Moment hierarchy for a compass–Heisenberg-type model on the ruby lattice, K = (−1, −1), J = −0.3

Spins 1/2 with Pauli matrices σ = (X, Y, Z) sit on the infinite ruby lattice (3.4.6.4). Its 2D cell has six sites (A1 to A6), and A4(1,0) is A4 shifted by (1,0) cells. Each cell's twelve bonds form two symmetry classes:
class 1, K₁ = −1: x-bonds A1–A2, A1–A6, A2–A6; y-bonds A3–A4, A3–A5, A4–A5 (making triangles)
class 2, K₂ = −1: x-bonds A1–A3, A2–A4(1,0), A5–A6(0,−1); y-bonds A1–A4(0,1), A2–A5, A3–A6(−1,0) (making hexagons)
H = Σ K σᵞᵢσᵞⱼ + J Σ σᵢ·σⱼ counts each bond once, with J = −0.3. Here γ is the bond's own axis. Bound the ground-state energy per site, e.

Bounds and proved ranges are rounded outwards (lower ends down, upper ends up). Gaps and percentages come from the printed numbers.

Let k₁, k₂ be the means of ⟨σᵞσᵞ⟩ over each class and c₁, c₂ those of ⟨σ·σ⟩ over each class. Then e = −k₁ − k₂ − 0.3 c₁ − 0.3 c₂. A symmetry that permutes the bonds' axes permutes X, Y and Z with them, by a rotation that includes time reversal if the permutation is odd. One bond is diagonal in Bell states, with levels 1.9, 0.7, −1.3, −1.3. Term by term, e ≥ −2 × 1.3 = −2.6000.

Any state bounds e from above. These repeat a unit along the given cell vectors, perhaps with commuting or disjoint gates on top, so that interval arithmetic can evaluate them on the infinite lattice.
optimized unit | repeated by | e ≤
six unentangled spins | (1,0) (0,1) | −1.7433
six spins with 12 commuting gates exp(−iθSᶻSᶻ), one a bond, in local axes | (1,0) (0,1) | −1.7645
one 12-site cluster | (1,0) (1,−2) | −1.7624
two 12-site clusters joined by three 4-site, two 3-site and three 2-site gates | (2,0) (0,2) | −1.7724

The matrix ⟨P†Q⟩ over any list of operators is positive semidefinite in every state. A ground state averaged over symmetries keeps its energy, so entries can be equated under translations and 6 point operations, and many vanish or coincide by spin symmetries and time reversal. Optimizing over the remaining entries, or moments, is a semidefinite program, whose dual certificate is verified in interval arithmetic. The list is centred on A1, with 1 included, and reach is the sum of an operator's sites' distances from the centre, in bonds. For example, with A1, A2, A3, A4(0,1) as sites 0 to 3, the matrix's real part includes
P \ Q | X₀ | X₁ | X₂ | iZ₀Y₂ | iZ₀Y₃
X₀ | 1 | k₁ | k₂ | ⟨Y₀Y₂⟩ | k₂
X₁ | k₁ | 1 | ⟨X₁X₂⟩ | 0 | 0
X₂ | k₂ | ⟨X₁X₂⟩ | 1 | −⟨Z₀Z₂⟩ | 0
iZ₀Y₂ | ⟨Y₀Y₂⟩ | 0 | −⟨Z₀Z₂⟩ | 1 | ⟨Y₂Y₃⟩
iZ₀Y₃ | k₂ | 0 | 0 | ⟨Y₂Y₃⟩ | 1

rung | operators added (how many) | moments | e ≥ | relative gap to −1.7724 | uncertified k₁, k₂, c₁, c₂ | seconds
1 | X, Y, Z to reach 1 (15); H's own bond strings to reach 1 (12) | 19 | −1.9018 | 7.3% | 0.71, 0.61, 0.99, 0.97 | <0.1
2 | X, Y, Z to reach 2 (39); H's own bond strings to reach 2 (15) | 81 | −1.9018 | 7.3% | 0.71, 0.61, 0.99, 0.97 | <0.1
3 | other Pauli strings on bonds to reach 2 (30) | 105 | −1.8583 | 4.8% | 0.73, 0.56, 0.98, 0.91 | <0.1
4 | products of spins two steps apart to reach 3 (171) | 1278 | −1.8267 | 3.1% | 0.73, 0.54, 0.97, 0.89 | 0.6
5 | three-spin products to reach 2 (162) | 1278 | −1.8151 | 2.4% | 0.73, 0.53, 0.97, 0.88 | 1
6 | X, Y, Z to reach 3 (75); H's own bond strings to reach 5 (102); other Pauli strings on bonds to reach 4 (108); three-spin products to reach 3 (432) | 6751 | −1.7984 | 1.5% | 0.73, 0.51, 0.98, 0.87 | 67
Three-spin products live on connected triples.

Starting from rung 5's −1.8151, each group of operators is either dropped or extended by one shell, and the extensions' gains were used to choose rung 6:
operators | e ≥ if dropped | next reach (how many) | moments | e ≥ if extended
X, Y, Z | −1.8162 | 3 (75) | 2713 | −1.8100
H's own bond strings | −1.8158 | 3 (45) | 2079 | −1.8131
other Pauli strings on bonds | −1.8160 | 3 (90) | 2337 | −1.8094
products of spins two steps apart | −1.8351 | not run | – | –
three-spin products | −1.8267 | 3 (432) | 2724 | −1.8037
Dropping products of spins two steps apart costs most, 0.02 or 47% of that rung's gap. Of the extensions that were run, that of three-spin products gains most, 0.0114 or 27% of that rung's gap. Adding other Pauli strings on bonds gained 0.0435 at first, but only 0.0009 of that is lost by dropping them now.

Rung 6 raises the −2.6000 found by hand to −1.7984, with a separate certificate that isn't printed. So −1.7984 ≤ e ≤ −1.7724, which is 0.0291 to 0.0551 below the unentangled state's −1.7433. Diagonalizing 12 sites with periods (1,0) (1,−2) gives an uncertified −1.8067, which the lower bound rules out for the infinite lattice. Minimizing and maximizing a mean under rung 5 and e ≤ −1.7724 bounds it too.
symmetry-averaged mean | rung 6, uncertified | best trial state | proved range
k₁ | 0.733 | 0.746 | 0.594 to 0.848
k₂ | 0.510 | 0.474 | 0.404 to 0.615
c₁ | 0.980 | 0.986 | not run
c₂ | 0.872 | 0.855 | 0.698 to 0.980

At other values of J, rung 5 and a state with commuting gates, its repeating unit and angles chosen afresh for each row, give these bounds, beside the rung's uncertified means:
J | e ≥ | e ≤ | relative gap | k₁ | k₂ | c₁ | c₂
−0.9 | −2.9626 | −2.9058 | 2.0% | 0.67 | 0.54 | 0.99 | 0.95
−0.7 | −2.5748 | −2.5201 | 2.2% | 0.68 | 0.54 | 0.99 | 0.94
−0.5 | −2.1913 | −2.1388 | 2.5% | 0.70 | 0.54 | 0.98 | 0.92
−0.1 | −1.4524 | −1.4018 | 3.6% | 0.76 | 0.51 | 0.95 | 0.81
0.1 | −1.1780 | −1.1237 | 4.8% | 0.76 | 0.52 | 0.68 | 0.36
0.5 | −0.8469 | −0.8102 | 4.5% | 0.61 | 0.31 | 0.41 | −0.26